Delsarte–Yudin bounds for 41 pure states on ℂP⁴ with the Yukawa repulsion exp(−3r)/r

N = 41 pure states of a system with 5 levels act as classical particles. Unit vectors x and y have the distance r = √(1 − |⟨x,y⟩|²). The energy E sums exp(−3r)/r over all 820 pairs, and E₀ is its minimum.

Bounds are rounded outwards (lower ones down, upper ones up). Gaps come from the printed bounds, and shares of the gap are rounded so that they add up.

Write exp(−3r)/r as f(t), with t = |⟨x,y⟩|². The zonal polynomials of ℂP⁴ are P₁ = (5t − 1)/4, P₂ = (21t² − 12t + 1)/10, P₃ = (84t³ − 84t² + 21t − 1)/20, P₄ = (330t⁴ − 480t³ + 216t² − 32t + 1)/35, … By the addition theorem, each structure factor S_k = 1 + (2/41) Σ_pairs P_k(t) is a sum of squares. For h = Σ c_k P_k,
E = 840.5 c₀ − 20.5 h(1) + Σ_pairs (f − h) + 20.5 Σ_(k≥1) c_k S_k,
so E₀ ≥ 840.5 c₀ − 20.5 h(1) if h ≤ f and c₁, c₂, … ≥ 0.

Where should h touch f? The uniform moments are ⟨t^j⟩ = 1/5, 1/15, 1/35, … If S₁ to S_m vanished, a particle's 40 partners would have Σ t^j = 41⟨t^j⟩ − 1 = 36/5, 26/15, 6/35, … up to j = m. Rule m, the Gauss or Radau quadrature for these sums, puts w partners at each root t of a polynomial. As f's derivatives are nonnegative, its Hermite interpolant there is an h ≤ f. Each has c_k ≥ 0, and proves E₀ ≥ 20.5 Σ w f. The last column is the rule's own 1 + Σ w P_(m+1)(t), which no real configuration can make negative. All entries are calculated from the unrounded t and w.
m | polynomial | t (w) | f(t) | lower bound | S_(m+1)
1 | 50t − 9 | 0.180 (40) | 0.07299 | 59.85 | −0.92
2 | t(54t − 13) | 0 (10.09), 0.241 (29.91) | 0.04979, 0.08405 | 61.831 | 1.0
At m = 3, 168t² + 54t − 17 has a root outside (0, 1). Rule 2 has S₄ = 1.5, S₅ = 0.55, S₆ = 1.2, S₇ = 0.96, S₈ = 0.99, and nothing negative up to k = 14, so by duality those degrees add nothing.

For an explicit h of degree 2, round the nodes to 0, 0.25, 0.25 (doubled where h is tangent). Calculated unrounded and shown to 6 decimals, f's divided differences are
order 0: 0.049787, 0.085929, 0.085929
order 1: 0.144567, 0.206119
order 2: 0.246207
h = 0.049787 + 0.144567t + 0.246207t(t − 0.25)
= 0.049787 + 0.083015t + 0.246207t²
= 0.082804 + 0.178964 P₁ + 0.117242 P₂.
Here f − h = t(t − 0.25)² f⁽³⁾(ξ)/6 ≥ 0, h(1) = 0.37901 and E₀ ≥ 61.82.

The best of 1000 numerical descents has, numerically, 9 kinds of site, with t from 1×10⁻⁵ to 0.341. Its verified energy gives 61.831 ≤ E₀ ≤ 61.973. Random positions average 72.37, so the correlation energy (the amount that the upper bound saves) is 10.40. Relative to the correlation energy, the gap is 20% at degree 1 and 1.4% at 2.

Of the remaining gap of 0.142, Σ (f − h) supplies 83.7% (all shares are uncertified, and from unrounded values). Here the trial's pairs are assigned to the relaxed optimum's nearest shell in t:
r | partners, relaxed | partners, trial | share of gap
0.871 | 29.9 | 28.2 | 45.4%
1.000 | 10.1 | 11.8 | 38.3%
The S_k supply 16.3%. Forbidding P_k at degree 2 adds the last column to the relative gap. A 0 means zero within the solvers' tolerance.
k | c_k | relaxed S_k | trial S_k | share of gap | loss
1 | 0.177 | 0 | 0.00032 | 0.8% | 202%
2 | 0.114 | 0 | 0.0093 | 15.5% | 19%

No slack term can exceed the gap, so a ground state has every r ≥ 0.53 (by interval bounds on the last f − h; the trial's least is 0.812) and S₁ ≤ 0.142/(20.5c₁) ≤ 0.040.